Cutting the cation of [14]annulene into fragments: lower bounds in the Hubbard model

The neutral parent is C₁₄H₁₄, with the SMILES C1=CC=CC=CC=CC=CC=CC=C1. Its 14 carbons, numbered in that order, have one π orbital each, and the 14 bonds are 1–2–…–14 and 1–14. The Hamiltonian is H = −t Σ hᵢⱼ + U Σ nᵢ↑nᵢ↓, where hᵢⱼ = Σσ (c†ᵢσ cⱼσ + h.c.) hops along a bond. Here t = 1 and U = 4, so energies are in units of t.

We bound E₀, the lowest energy of this finite lattice model with 13 π electrons, using interacting pieces of at most four atoms.

Bounds are rounded outwards (lower ones down, upper ones up). Gaps and percentages come from the printed numbers.

From above, the best determinant found gives −7.213 and a matrix-product state of bond dimension 200 gives E₀ ≤ −9.232, with a hopping energy of −14.1. For a lower bound, put xᵢ = nᵢ − 1 and qᵢ = xᵢ²/2. Since Σxᵢ = −1, the on-site terms equal 4Σqᵢ − 2, and any multiple μ(Σxᵢ + 1) can be subtracted. If H is cut into pieces, E₀ is at least the sum of their lowest eigenvalues, each taken over all electron numbers N and spins S (Anderson's bound).

Start with the bonds. Each term is shared equally among those of the 14 pieces that contain it. Here μ = −2.4, which leaves a constant of 0.4. Like pieces share a row.

piece | how many | N, S | energy ≥
−h₁₂ + 2(q₁ + q₂) + 1.2(x₁ + x₂) | 14 | 2, 0 | −1.237

So E₀ ≥ 0.4 − 14×1.237 = −16.918.

The next table tunes the shares, then adds a free-electron piece that spans the whole graph (its minimum is −Σ|one-electron levels|), and then lets overlapping pieces trade terms Sᵢ·Sⱼ, xᵢxⱼ and longer hops that cancel in the sum. Each entry has its own tuned μ.

pieces | how many | atoms in each | equal | tuned | free piece | trades | gap/hopping energy | seconds
bonds | 14 | 2 | −16.84 | −16.84 | −14.69 | −14.69 | 39% | 0.2
stars (an atom and its neighbours) | 14 | 3 | −11.98 | −11.54 | −11.54 | −11.50 | 16% | 0.3
connected sets of four | 14 | 4 | −11.58 | −10.75 | −10.75 | −10.60 | 9.7% | 0.5

For the connected sets of four, the three steps remove 35%, 0% and 6% of the equal shares' gap.

Here is a whole certificate on the connected sets of four, with the shares from the column “trades” rounded. Here μ = −0.94, which leaves a constant of −1.06. Copies are images under the symmetries of H. A piece's slack is its mean in the symmetry-averaged trial state less its bound.

piece | copies | N, S | energy ≥ | slack
−0.31(h₁₂ + h₃₄) + 0.01(h₁₃ + h₂₄) − 0.05h₁₄ − 0.33h₂₃ + 0.2(q₁ + q₄) + 1.8(q₂ + q₃) + 0.06(x₁ + x₄) + 0.39(x₂ + x₃) − 0.26(x₁x₂ + x₃x₄) + 0.52x₂x₃ − 0.07(S₁·S₂ + S₃·S₄) + 0.14S₂·S₃ | 14 | 3, 1/2 | −0.597 | 0.081
−0.05(h₁₂ + h₁,₁₄ + h₂₃ + h₃₄ + h₄₅ + h₅₆ + h₆₇ + h₇₈ + h₈₉ + h₉,₁₀ + h₁₀,₁₁ + h₁₁,₁₂ + h₁₂,₁₃ + h₁₃,₁₄) − 0.02(h₁₃ + h₁,₁₃ + h₂₄ + h₂,₁₄ + h₃₅ + h₄₆ + h₅₇ + h₆₈ + h₇₉ + h₈,₁₀ + h₉,₁₁ + h₁₀,₁₂ + h₁₁,₁₃ + h₁₂,₁₄) + 0.05(h₁₄ + h₁,₁₂ + h₂₅ + h₂,₁₃ + h₃₆ + h₃,₁₄ + h₄₇ + h₅₈ + h₆₉ + h₇,₁₀ + h₈,₁₁ + h₉,₁₂ + h₁₀,₁₃ + h₁₁,₁₄) + 0.04(x₁ + x₂ + x₃ + x₄ + x₅ + x₆ + x₇ + x₈ + x₉ + x₁₀ + x₁₁ + x₁₂ + x₁₃ + x₁₄) | 1 | free | −1.220 | 0.274

So E₀ ≥ −1.06 − 14×0.597 − 1.220 = −10.638. The slacks of all copies add up to 1.408, which is this certificate's gap up to rounding, and 81% of that lies in the piece on {1, 2, 3, 4} and its images. The best entry in the table of all the cuts gives −10.60 ≤ E₀ ≤ −9.232.